Charge transfer with six strictly correlated electrons on 8 sites of a simple cubic lattice

A finite lattice model has six electrons, at most two per site. The sites are A (2,0,0), B (0,1,0), C (0,2,0), D (1,2,0), E (2,2,0), F (2,0,1), G (2,0,2), H (3,0,2). The Coulomb pair energy 60/r is rounded to w = 60, 42, 30, 27, 24, 21, 20, 17, 16, 15 at squared distances r² = 1, 2, 4, 5, 6, 8, 9, 12, 14, 17. A pair on one site has w = 90. For 0 ≤ x ≤ 0.6 the mean occupations are ρ = A 0.5, B 2 − x, C 0.5, D 0.2 + x, E 0.1 + x, F 1.9 − x, G 0.6 − x, H 0.2 + x. A plan is a mixture of configurations (lists of occupied sites) with these means, and V(x) is the least mean repulsion of any plan.

The pair energies are
   A  B  C  D  E  F  G  H
A 90 27 21 27 30 60 30 27
B    90 60 42 27 24 20 16
C       90 60 30 20 17 15
D          90 60 24 20 17
E             90 27 21 20
F                90 60 42
G                   90 60
H                      90

Lower bounds. For a potential u on the sites, let c be the least of repulsion minus summed u over the 784 configurations. Averaging over a plan gives V(x) ≥ c + Σ u_i ρ_i(x), a line of slope u_D + u_E + u_H − u_B − u_F − u_G. Each u below is optimal at the stated x, and a configuration that attains c is in brackets.
1. At x = 0, u = (75, 95, 48, 23, 0, 128, 57, 10) has c = 631 − 569 = 62 (ABBCFF) and Σuρ = 535.5 − 247x, so V ≥ 597.5 − 247x.
2. At x = 0.6, u = (42, 70, 47, 71, 35, 78, 28, 0) has c = 505 − 331 = 174 (ABBDFH) and Σuρ = 367.2 − 70x, so V ≥ 541.2 − 70x.
3. Lines 1 and 2 cross at x ≈ 0.32, where u = (66, 93, 69, 45, 9, 102, 29, 0) has c = 631 − 525 = 106 (ABBCFF) and Σuρ = 474.6 − 170x, so V ≥ 580.6 − 170x.
4. Lines 1 and 3 cross at x ≈ 0.22, where u = (65, 94, 54, 29, 8, 116, 45, 0) has c = 631 − 539 = 92 (ABBCFF) and Σuρ = 501.5 − 218x, so V ≥ 593.5 − 218x.
5. Lines 2 and 3 cross at x ≈ 0.39, where u = (65, 92, 69, 71, 35, 101, 28, 0) has c = 505 − 421 = 84 (ABBDFH) and Σuρ = 477.4 − 115x, so V ≥ 561.4 − 115x.
6. Lines 1 and 4 cross at x ≈ 0.14, where u = (68, 86, 46, 21, 0, 119, 48, 3) has c = 631 − 524 = 107 (ABBCFF) and Σuρ = 488.7 − 229x, so V ≥ 595.7 − 229x.
7. Lines 3 and 4 cross at x ≈ 0.27, where u = (66, 95, 55, 31, 9, 102, 31, 0) has c = 631 − 515 = 116 (ABBCFF) and Σuρ = 470 − 188x, so V ≥ 586 − 188x.
8. Lines 3 and 5 cross at x ≈ 0.35, where u = (65, 92, 69, 45, 9, 101, 28, 0) has c = 529 − 419 = 110 (ABBCFH) and Σuρ = 469.6 − 167x, so V ≥ 579.6 − 167x.
9. Lines 2 and 5 cross at x ≈ 0.45, where u = (42, 92, 69, 71, 35, 78, 28, 0) has c = 505 − 375 = 130 (ABBDFH) and Σuρ = 422.2 − 92x, so V ≥ 552.2 − 92x.

Upper bounds. At both ends, and wherever the highest line changes, a plan attains it:
x = 0: 0.2 ABBCFF + 0.2 ABBFFH + 0.2 BBCFFG + 0.2 BBDFFG + 0.1 ABBCFG + 0.1 BBEFFG costs 0.2·631 + 0.2·593 + 0.2·613 + 0.2·588 + 0.1·560 + 0.1·565 = 597.5.
Lines 1 and 6, x = 1.8/18 = 0.1: 0.3 BBDFFH + 0.2 ABBCFF + 0.2 ABBCFG + 0.2 BBEFFG + 0.1 ABCFFG costs 0.3·541 + 0.2·631 + 0.2·560 + 0.2·565 + 0.1·593 = 572.8.
Lines 6 and 4, x = 2.2/11 = 0.2: 0.4 BBDFFH + 0.2 ABBCFF + 0.2 ABCEFG + 0.1 ABBCFG + 0.1 BBEFFG costs 0.4·541 + 0.2·631 + 0.2·474 + 0.1·560 + 0.1·565 = 549.9.
Lines 4 and 7, x = 7.5/30 = 0.25: 0.45 BBDFFH + 0.25 ABCEFG + 0.15 ABBCFF + 0.05 ABBCFG + 0.05 ABBEFG + 0.05 BBCEFF costs 0.45·541 + 0.25·474 + 0.15·631 + 0.05·560 + 0.05·514 + 0.05·574 = 539.
Lines 7 and 3, x = 5.4/18 = 0.3: 0.4 BBDFFH + 0.3 ABCEFG + 0.1 ABBCFF + 0.1 ABBDFH + 0.1 BBCEFF costs 0.4·541 + 0.3·474 + 0.1·631 + 0.1·505 + 0.1·574 = 529.6.
Lines 3 and 8, x = 1/3: 11/30 BBDFFH + 4/15 ABCEFG + 2/15 ABBDFH + 2/15 BBCEFF + 1/30 ABBCFH + 1/30 ABCDFF + 1/30 ABCEFF costs (11/30)·541 + (4/15)·474 + (2/15)·505 + (2/15)·574 + (1/30)·529 + (1/30)·583 + (1/30)·547 = 7859/15.
Lines 8 and 5, x = 18.2/52 = 0.35: 0.35 BBDFFH + 0.25 ABCEFG + 0.15 ABBDFH + 0.15 BBCEFF + 0.05 ABCDFF + 0.05 ABCEFH costs 0.35·541 + 0.25·474 + 0.15·505 + 0.15·574 + 0.05·583 + 0.05·446 = 521.15.
Lines 5 and 9, x = 9.2/23 = 0.4: 0.3 BBDFFH + 0.2 ABCEFG + 0.1 ABBDFH + 0.1 ABCDFH + 0.1 ABCEFH + 0.1 BBCEFF + 0.1 BBDEFF costs 0.3·541 + 0.2·474 + 0.1·505 + 0.1·482 + 0.1·446 + 0.1·574 + 0.1·576 = 515.4.
Lines 9 and 2, x = 11/22 = 0.5: 0.2 ABCDFH + 0.2 ABCEFH + 0.2 BBDEFF + 0.2 BBDFFH + 0.1 ABCEFG + 0.1 BBDEFH costs 0.2·482 + 0.2·446 + 0.2·576 + 0.2·541 + 0.1·474 + 0.1·498 = 506.2.
x = 0.6: 0.3 ABCEFH + 0.2 ABCDFH + 0.2 BBDEFF + 0.2 BBDEFH + 0.1 BDDFFH costs 0.3·446 + 0.2·482 + 0.2·576 + 0.2·498 + 0.1·542 = 499.2.
Mixing neighbouring plans attains it in between, so V is exact throughout. Its greatest sag below its end-to-end chord is 19.01, and relative to that the largest gap was 40% with 2 lines, 13% with 3 or 4 and 5.9% with 5 to 8.

At a kink two potentials are optimal, so their difference stops a combination of counts n from fluctuating:
x | slope | in every optimal plan
0.1 | −247 → −229 | 9n(E) + 7n(CD) + 2n(AH) = 9, and also n(ADE) = 1
0.2 | −229 → −218 | n(BCDE) = 3
0.25 | −218 → −188 | n(D) − n(H) − 15n(FG) = −30, and also n(FG) = 2
0.3 | −188 → −170 | 7n(CD) − n(BG) = 5
1/3 | −170 → −167 | n(CDEH) = 2
0.35 | −167 → −115 | n(DE) = 1
0.4 | −115 → −92 | n(AF) = 2
0.5 | −92 → −70 | n(BC) = 2
For any bias b between −167 and −115, V(x) − bx is least at x = 0.35.